Bosons with attraction between neighbours on the stacked triangular lattice at filling 1

Each site of the infinite stacked triangular lattice (triangular layers directly above one another) holds any number of bosons, n = b†b. A site has 6 in-plane bonds and 2 interlayer bonds.
H = −Σ_in-plane K_ij − Σ_interlayer K_ij − 0.2 Σ_in-plane n_i n_j − 0.2 Σ_interlayer n_i n_j + Σ u_i, with K_ij = b_i†b_j + h.c. and u = 3n(n − 1).
Bound e, the lowest energy per site at mean density ⟨n⟩ = 1.

Bounds are rounded outwards (lower ones down, upper ones up). Gaps come from the printed numbers.

Anderson's bound writes H as a sum of overlapping cluster Hamiltonians h, each at least its lowest level. A chemical potential handles the density: replacing u by v = u + 4.3n shifts e by 4.3. Each h conserves N = Σ n, so small N can be diagonalized (levels at or near the minimum are rounded down, to certified floors). For the tail of large N, h is bounded by a sum of one-site floors, since ±K_ij ≤ n_i + n_j, and 2n_i n_j ≤ n_i² + n_j².
An in-plane bond has h = −K₁₂ − 0.2n₁n₂ + (1/8)(v₁ + v₂). On |1, 1⟩, |2, 0⟩ (symmetrized) it is [7/8, −2; −2, 1.825]. For N = 0…4 the lowest levels are 0, −0.463, −0.7057, −0.696, −0.427. For whole n the floor is 0.275n² − 0.8375n ≥ 0.6n − 1.8375 on each end, so h ≥ 0.6N − 3.675, which is at least −0.675 from N = 5 on.
An interlayer bond has the same h as an in-plane bond.
So e ≥ −4.3 + 3 × (−0.7057) − 0.7057 ≥ −7.123.

For the star of bonds around a site, let h be 0.53u + 2.32n at the centre, plus the mean of 0.35u + 2n − 3K − 0.6n n_centre over its 6 in-plane neighbours, plus the mean of 0.12u + 0.67n − K − 0.2n n_centre over its 2 interlayer neighbours. For N = 0…11 the lowest levels are 0, −0.401, −0.721, −0.981, −1.188, −1.35, −1.469, −1.547, −1.585, −1.584, −1.544, −1.466, and none is below −1.350 from there to N = 23. For whole n the floor is 1.19n² − 3.27n ≥ 0.3n − 2.38 on the centre, 0.125n² − (41/120)n ≥ 0.3n − 0.8 on each of 6 tips and 0.13n² − 0.345n ≥ 0.3n − 0.77 on each of 2 tips, so h ≥ 0.3N − 8.72, which is at least −1.52 from N = 24 on. The stars add up to H with u replaced by u + 4.99n, so e ≥ −4.99 − 1.585 ≥ −6.575.

Trial states bound e from above. The best Gutzwiller product of one-site states that was found has probabilities P(0), P(1), … ≈ 0.282, 0.476, 0.205, 0.034, 0.003, <0.001, … with |⟨b⟩| = 0.97. From its unrounded amplitudes, on-site energy 1.952, neighbours' interaction −0.8 and hopping −7.586 give e ≤ −6.434. Products of clusters of 2 sites, holding 1/2 of the interlayer bonds, give −6.436. Those of 3 sites, holding 1/3 of the in-plane bonds, give −6.439. Those of 4 sites, holding 5/12 of the in-plane bonds, give −6.440.

In the table, a cluster's bonds first have equal weights within a class, each with its share of its ends. Then each u, n, K_ij and n_i n_j gets its own weight. The chemical potential is optimized for every entry. Sectors up to the listed N (lower for a row's smaller clusters) are certified one by one, on symmetric states, which hold the lowest level by Perron–Frobenius. An asterisk means that the tail's floor is reached, so a higher N could do better. Gaps from the reweighted bounds to −6.440 are relative to T = 7.59, the size of the hopping energy in the cluster product.
clusters | sites | N ≤ | states in the largest sector | e ≥ (equal) | e ≥ (reweighted) | gap | seconds
bonds | 2, 2 | 24 | 13 | −7.123 | −7.123 | 9.0% | 0.2
triangles + interlayer bonds | 3, 2 | 16 | 30 | −6.937 | −6.908* | 6.2% | 0.5
two triangles on one bond + interlayer bonds | 4, 2 | 21 | 572 | −6.852 | −6.799* | 4.7% | 2
stars | 9 | 27 | 87883 | −6.575 | −6.574 | 1.8% | 48

For the stars, leaving the weights of n or of u unoptimized gives −6.574 or −6.575. With all weights free, also making equivalent sites agree on every P(n) up to n = 4 adds nothing visible. At the reweighted optimum (−6.574) the 9-site cluster has N = 9, and P(n) ≈ 0.267, 0.498, 0.206, 0.028, 0.001, <0.001, … on a site of degree 8, against 0.281, 0.478, 0.205, 0.034, 0.002, <0.001, … in the cluster product. Thus −6.574 ≤ e ≤ −6.440.

With the hopping scaled by s, using reweighted two triangles on one bond + interlayer bonds:
s | e ≥ | Gutzwiller e ≤ | its largest |⟨b⟩|
1/4 | −1.484 | −1.202 | 0.80
1/2 | −3.080 | −2.767 | 0.93
3/4 | −4.902 (limited by the tail) | −4.561 | 0.96
5/4 | −8.728 (limited by the tail) | −8.346 | 0.98
3/2 | −10.678 (limited by the tail) | −10.281 | 0.99
2 | −14.611 (limited by the tail) | −14.190 | 0.99
As e is concave in s, the true hopping energy at s = 1 is at least (−14.611 + 6.44)/1 = −8.171 and at most (−6.44 + 3.08)/0.5 = −6.72.